A renormalized lower bound for a spin-½ chain with XXZ, XX and X terms

Each site n ∈ ℤ has a spin ½, with Pauli matrices Xₙ, Yₙ, Zₙ, and

H = Σₙ [XₙXₙ₊₁Zₙ₊₂ − 0.5 XₙXₙ₊₁ + Xₙ].

Bound the ground-state energy per site, e, by consistent marginals that a matrix-product tensor compresses.

Bounds are rounded outwards (lower ones down, upper ones up). Gaps come from the printed numbers.

Take the matrix-product state with A(↑) = [[−4, 1], [−1, −3]] and A(↓) = [[6, 1], [−1, 2]]. On the entries 11, 12, 22 of a symmetric M, its transfer map M → ΣAMAᵀ is [[52, 4, 2], [−2, 22, −1], [2, 2, 13]], with leading eigenvalue 51.82. Contracting with the left and right fixed points [[0.954, 0.066], [0.066, 0.046]] and [[0.954, −0.066], [−0.066, 0.046]] (shown rounded) gives ⟨XₙXₙ₊₁Zₙ₊₂⟩ = −0.3256, ⟨XₙXₙ₊₁⟩ = 0.8712 and ⟨Xₙ⟩ = −0.9355, so e ≤ −1.6967. Bond dimension χ = 32 gives e ≤ −1.701065. The best product state found has −1.683599, which puts the correlation energy at about 0.017466. Gaps to −1.701065, in brackets below, are fractions of that.

Minimizing the energy over density matrices of a window whose left and right marginals agree gives e ≥ −1.745 on 3 sites (252%), −1.716 on 4 (86%), −1.7023 on 5 (7.1%), −1.70135 on 6 (1.6%) and −1.701165 on 7 (0.57%), the last in 3 s.

Beyond six sites, keep only ω = (1⊗W⊗1)ρ(1⊗W⊗1)ᵀ, of side 4χ², where W sends the inner spins to the product of their matrices: ↑↑ → [[15, −7], [7, 8]], ↑↓ → [[−25, −2], [−3, −7]], ↓↑ → [[−25, 3], [2, −7]], ↓↓ → [[35, 8], [−8, 3]], and so on. If R and L multiply in one more spin's matrix on the right and on the left, the next length's ω′ ⪰ 0 has tr_right ω′ = (1⊗R)ω(1⊗R)ᵀ and tr_left ω′ = (L⊗1)ω(L⊗1)ᵀ. The true state meets all these conditions whatever the tensor, so each entry below is a lower bound on e. A column ends when it stalls, closes the gap or grows costly.

sites | side of ρ | the tensor above | a χ = 3 tensor with energy −1.701059 | a χ = 4 tensor with energy −1.701061
8 | 256 | −1.70130 (1.3%), 0.3 s | −1.701076 (0.063%), 0.7 s | −1.701076 (0.063%), 4 s
12 | 4096 | −1.70129 (1.3%), 0.5 s | −1.701067 (0.011%), 2 s | −1.701067 (0.011%), 14 s

Compression leaves a gap of 0.000002 at best in this table, 50 times smaller than the 0.000100 of seven full sites. A random χ = 2 tensor gives −1.70134 (1.6%) on 12 sites. Altogether −1.701067 ≤ e ≤ −1.701065. The lower bound comes from the table's entry for 12 sites and χ = 3, and the upper from the state with χ = 32, by separate certificates that are not printed.

uncertified mean | optimum on 12 sites, χ = 3 | a trial state of large χ
XₙXₙ₊₁Zₙ₊₂ | −0.3377 | −0.3377
XₙXₙ₊₁ | 0.8634 | 0.8634
Xₙ | −0.9317 | −0.9317